Spectral gap of a quantum graph with eight vertices and 16 wires

The wires are AE, AH, BC, EF of length 1; BE, CE, DE, DG, FG of length 2; AB, AG, CD, CF, EH, FH, GH of length 3. The Hamiltonian is −d²/dx², with ψ continuous and outgoing slopes that add up to zero at each vertex, so λ₁ = 0. Bound the gap λ₂. Then enclose the next levels.

Bounds are rounded outwards (lower ones down, upper ones up). Percentages and ratios come from the printed bounds.

No single cut disconnects the graph, so rearrangement compares it with a ring of the same length 35: λ₂ ≥ 4π²/1225 ≥ 0.0322.

From above, take ψ linear on each wire, with A = −3, B = 8, C = 9, D = 3, E = 2, F = −1, G = −7, H = −7.

wire | ℓ | ∫ψ′² | ∫ψ | ∫ψ²
AB | 3 | 121/3 | 15/2 | 49
AE | 1 | 25 | −1/2 | 7/3
AG | 3 | 16/3 | −15 | 79
AH | 1 | 16 | −5 | 79/3
BC | 1 | 1 | 17/2 | 217/3
BE | 2 | 18 | 10 | 56
CD | 3 | 12 | 18 | 117
CE | 2 | 49/2 | 11 | 206/3
CF | 3 | 100/3 | 12 | 73
DE | 2 | 1/2 | 5 | 38/3
DG | 2 | 50 | −4 | 74/3
EF | 1 | 9 | 1/2 | 1
EH | 3 | 27 | −15/2 | 39
FG | 2 | 18 | −8 | 38
FH | 3 | 12 | −12 | 57
GH | 3 | 0 | −21 | 147
all | 35 | 292 | −1/2 | 863

With its mean removed, λ₂ ≤ 292/(863 − (−1/2)²/35) = 40880/120819 ≤ 0.3384.

On all such functions, ∫ψ′² − 0.33∫ψ² has the diagonal (1.787, 1.173, 1.177, 0.5633, 2.623, 1.177, 0.5667, 0.9) and the off-diagonals −1.055 for ℓ = 1, −0.61 for ℓ = 2 and −0.4983 for ℓ = 3. Of its pivots 1.79, 1.03, 0.101, −1.91, 13.2, 1.61, 0.392, 0.135, one is negative, so these functions' gap exceeds 0.33. The rest of a general ψ vanishes at the vertices, adds its energy without a cross term, and costs at least π²/9. By Cauchy–Schwarz, 1/λ₂ ≤ 1/0.33 + 9/π², so λ₂ ≥ 0.2536. Dividing the wires into equal elements, the same two arguments give:

length | nodes | lower | upper | width/upper | time
1 | 27 | 0.2838 | 0.2923 | 2.9% | 2 ms
1/2 | 62 | 0.2850 | 0.2871 | 0.73% | 5 ms
1/4 | 132 | 0.28529 | 0.28582 | 0.19% | 10 ms
1/8 | 272 | 0.28536 | 0.28550 | 0.049% | 60 ms

On a wire of length ℓ, a solution of energy k² is fixed by its end values, which allows an exact count. The number of levels below k² is Σ⌊kℓ/π⌋ plus the number of negative Gaussian pivots of the vertex matrix with diagonal Σ cot kℓ and off-diagonals −1/sin kℓ.

Here every kℓ is below π, so only the pivots count.

k | pivots, A to H | count
0.53421 | 3.32, 1.91, 0.152, −5.50, 21.4, 2.99, 0.748, 0.00035 | 1
0.53422 | 3.32, 1.91, 0.152, −5.51, 21.4, 2.99, 0.748, −0.00015 | 2

The count alone gives 0.285380 ≤ λ₂ ≤ 0.285392, and its lower bound is 8.9 times the first one.

The same count encloses the next levels, here beside Friedlander's lower bound (nπ/70)² and the levels ((n − 1)π/35)² of an interval, which are no bound in general.

n | Friedlander | interval | lower | upper
3 | 0.0181 | 0.0322 | 0.3739 | 0.3740
4 | 0.0322 | 0.0725 | 0.4939 | 0.4940
5 | 0.0503 | 0.129 | 0.5951 | 0.5953
6 | 0.0725 | 0.201 | 0.8130 | 0.8132
7 | 0.0986 | 0.290 | 0.9013 | 0.9014
8 | 0.128 | 0.395 | 0.9634 | 0.9635
9 | 0.163 | 0.516 | 1.258 | 1.259
10 | 0.201 | 0.653 | 1.398 | 1.399
11 | 0.243 | 0.806 | 1.589 | 1.591
12 | 0.290 | 0.975 | 1.799 | 1.801